A one-dimensional cluster A₄B with contact forces

The real line holds four bosons A of mass 1 and one particle B of mass 3. H = Σpᵢ²/2mᵢ + Σgᵢⱼδ(xᵢ − xⱼ) over ten pairs (ħ = 1), where g(AA) = −4 and g(AB) = −1. Is A₄B stable, and where is the bottom E of its spectrum?

Decimal bounds, including those on the margin of stability, are rounded outwards (lower ones down, upper ones up). Percentages come from the printed bounds.

A pair of reduced mass μ has the cusp exp(−κ|x|), with κ = −μg: κ(AA) = 4 × 1/2 = 2 and κ(AB) = 1 × 3/4 = 3/4. So A₂ is bound at −½ × 2 × 4 = −4 and AB is bound at −½ × 3/4 × 1 = −3/8.

Hall–Post: the internal kinetic energy is the sum of the pairs' relative ones with weights (mᵢ + mⱼ)/7, and each weight divides that pair's energy. That gives E ≥ −6 × 4/(2/7) − 4 × (3/8)/(4/7) = −693/8 = −86.6250.

Barta: E is at least the least Hψ/ψ of any positive ψ. The product ψ of the ten cusps cancels every δ, and decays in each gap at the rate a = Σκ of the pairs spanning it. With vᵢ = −∂ᵢ ln ψ/mᵢ, the three orderings up to reflection have
ordering | a | v | Hψ/ψ = −Σ½mv² | probability
AAAAB | 27/4, 19/2, 33/4, 3 | −27/4, −11/4, 5/4, 21/4, 1 | −729/32 − 121/32 − 25/32 − 441/32 − 3/2 = −341/8 | 171/280
AAABA | 27/4, 19/2, 33/4, 27/4 | −27/4, −11/4, 5/4, 1/2, 27/4 | −729/32 − 121/32 − 25/32 − 3/8 − 729/32 = −101/2 | 19/70
AABAA | 27/4, 19/2, 19/2, 27/4 | −27/4, −11/4, 0, 11/4, 27/4 | −729/32 − 121/32 − 121/32 − 729/32 = −425/8 | 33/280
The least value, in AABAA, proves E ≥ −425/8 = −53.1250. The probabilities go as 1/Πa, halved for AABAA with no separate mirror image, and averaging gives E ≤ −46.

The v need not be a gradient. Squaring ∂ᵢ + mᵢvᵢ proves E ≥ −max Σ½mv² whenever the separation speeds of two neighbours, before and after their exchange, add up to at least −2g: 8 for AA and 2 for AB. The optimum rounds to this, with v reversed and negated in mirror images.
ordering | v | Σ½mv²
AAAAB | −7.2, −3.2, 0.8, 4.8, 1.6 | 46.72
AAABA | −6.8, −2.8, 1.2, 0.8, 6 | 46.72
AABAA | −6.4, −2.4, 0, 2.4, 6.4 | 46.72
In AAAAB, for instance, AA has 2 × 4 = 8 and AB has −3.2 + 5.2 = 2 with AAABA. Hence E ≥ −46.72.

For an upper bound, let the rate in a gap depend freely on the two groups that it separates: a = 6.7 for A–A₃B, 4.3 for B–A₄, 9.7 for A₂–A₂B and 8.9 for AB–A₃.
ordering | probability, rounded to sum to 1 | v | Σ½mv² | contacts Σga
AAAAB | 0.5165 | −6.7, −3, 0.8, 4.6, 43/30 | 40.93 | −26.8 − 38.8 − 35.6 − 4.3 = −105.5
AAABA | 0.3315 | −6.7, −3, 0.8, 11/15, 6.7 | 50.52 | −26.8 − 38.8 − 8.9 − 6.7 = −81.2
AABAA | 0.1520 | −6.7, −3, 0, 3, 6.7 | 53.89 | −26.8 − 9.7 − 9.7 − 26.8 = −73
The unrounded entries give E ≤ −46.4266, and sums of 3, 8 and 24 such functions, with identical particles told apart and then symmetrized, give −46.5213, −46.5743 and −46.5908 (7.6 s).

Against E ≤ −46.5908, relative gaps are 86% for Hall–Post, 14% for Barta and 0.28% for the unrounded v, whose bound is −46.72 (10 ms). Uncertified, the optimum's multipliers (and the trial state) give probability 0.458 (0.488) to AAAAB, 0.367 (0.349) to AAABA and 0.175 (0.163) to AABAA, while ⟨δ⟩ is 3.45 (3.45) for AA and 2.64 (2.60) for AB.

The same bound on the fragments gives thresholds of −40 for B + A₄, at least −19.7129 for A + A₃B, −131/8 for AB + A₃ and at least −9.6008 for A₂ + A₂B. So A₄B is stable, by at least 6.5908 and at most 6.7200, against B + A₄.